Bounds on the addition energy of a ring of 8 sites in the Hubbard model

The eight sites have one orbital each, and the eight bonds are 1–2–…–8 and 1–8. The Hamiltonian is H = −t Σ hᵢⱼ + U Σ nᵢ↑nᵢ↓, where hᵢⱼ = Σσ (c†ᵢσ cⱼσ + h.c.) hops along a bond. Here t = 1 and U = 6, so energies are in units of t.

E(N) is the lowest energy of this finite lattice model with N electrons and any spin. We bound Δ = E(5) + E(3) − 2E(4).

Bounds are rounded outwards (lower ones down, upper ones up). Differences and percentages come from the printed numbers.

The one-electron levels are ±2, ±1.4142 (twice) and 0 (twice), so four free electrons leave an open shell, with two in the two orbitals at −1.4142.

energy | N = 3 | N = 4 | N = 5 | second difference
free electrons | −5.4142 | −6.8284 | −8.2426 | 0.0000
least interaction energy | 0 | 0 | 0 | 0
best determinant found (upper bounds) | −4.828 | −5.077 | −4.871 | 0.455
numerical eigenvector (upper bounds) | −4.864 | −5.773 | −6.020 | 0.662

The numerical eigenvectors have spins 1/2, 1 and 1/2. To prove Δ > 0, lower bounds on E(3) and E(5) must add up to more than 2×(−5.773) = −11.546. For each N we minimize ⟨H⟩ over moments for which ⟨A†B⟩ is a positive semidefinite matrix and ⟨A†(Σnᵢ − N)⟩ = 0, averaging over the 16 permutations of the sites that preserve H, and verify the dual solution in interval arithmetic. For N = 3 and 5 every multiplet has a member with total Sᶻ = ½, so that is fixed too. Operators that lead to an impossible sector are set to annihilate the state. Rung 0 draws A and B from 1, cᵢσ, nᵢ, nᵢ↑nᵢ↓, cᵢ↑cᵢ↓ and the spins Sᵢ, and each later rung adds a family, all together with adjoints, spin-rotated images and i ↔ j.

rung | added | most moments | seconds | E(3) ≥ | E(4) ≥ | E(5) ≥ | Δ ≥ | Δ ≤
0 | – | 43 | 0.2 | −5.415 | −6.829 | −8.243 | −2.112 | 2.774
1 | nᵢ↓cᵢ↑ on the 8 sites | 59 | 0.2 | −5.248 | −6.621 | −7.108 | −0.810 | 2.358
2 | Sᶻᵢcⱼ↑ + S⁻ᵢcⱼ↓ on the 8 bonds | 106 | 0.3 | −5.181 | −6.146 | −6.486 | −0.121 | 1.408
3 | Sᶻᵢcₖ↑ + S⁻ᵢcₖ↓ on the 8 pairs i, k two bonds apart | 181 | 0.7 | −5.092 | −6.083 | −6.430 | 0.024 | 1.282
4 | Sᶻᵢ(nⱼ↓ − ½)cⱼ↑ + S⁻ᵢ(nⱼ↑ − ½)cⱼ↓ on the 8 bonds | 266 | 1.2 | −5.068 | −5.988 | −6.326 | 0.152 | 1.092
5 | c†c and cc on all 28 pairs (the D, Q and G conditions) | 450 | 3.8 | −4.869 | −5.898 | −6.216 | 0.461 | 0.912
6 | three-site density matrices, ρ ⪰ 0 on the 8 connected triples | 502 | 4.5 | −4.869 | −5.888 | −6.187 | 0.490 | 0.892
7 | nᵢcⱼ↑ on the 8 bonds | 587 | 5.8 | −4.869 | −5.879 | −6.172 | 0.505 | 0.874
8 | the spin-½ parts of c†cc, one factor per site, on the 8 connected triples | 984 | 20 | −4.869 | −5.855 | −6.147 | 0.530 | 0.826

Rung 3 is the first to prove Δ > 0. By the last, four electrons are favoured over both 3 and 5 for every chemical potential between −5.773 + 4.869 = −0.904 and −6.147 + 5.773 = −0.374. Rung 5 shows that the determinants' 0.455 is too low. The last brackets on the three energies are 0.005, 0.082 and 0.127 wide, which makes that on Δ 0.296 wide, or 45% of the trial states' |Δ|.

Rung 8 gives these bounds when it is told less about the sector.

rung 8 with | E(3) ≥ | E(4) ≥ | E(5) ≥ | Δ ≥ | Δ ≤
no condition on Sᶻ | −4.962 | −5.855 | −6.183 | 0.401 | 0.826
only ⟨Σnᵢ⟩ = N | −4.970 | −5.859 | −6.187 | 0.389 | 0.834

These are some of the last rung's uncertified moments, with the symmetry-averaged trial states' in brackets.

moment | N = 3 | N = 4 | N = 5
⟨n₁⟩ | 0.375 (0.375) | 0.500 (0.500) | 0.625 (0.625)
Σ⟨nᵢ↑nᵢ↓⟩ | 0.025 (0.027) | 0.060 (0.069) | 0.138 (0.155)

Around other electron numbers, rung 8 gives:

N | E(N) ≥ | E(N) ≤ | Δ ≥ | trial Δ | Δ ≤
2 | −3.774 | −3.773 | – | – | –
3 | −4.869 | −4.864 | 0.099 | 0.182 | 0.192
4 | −5.855 | −5.773 | 0.530 | 0.662 | 0.826
5 | −6.147 | −6.020 | 0.160 | 0.313 | 0.567
6 | −6.025 | −5.954 | 0.895 | 1.232 | 1.374
7 | −4.866 | −4.656 | −0.203 | −0.050 | 0.370
8 | −3.490 | −3.408 | – | – | –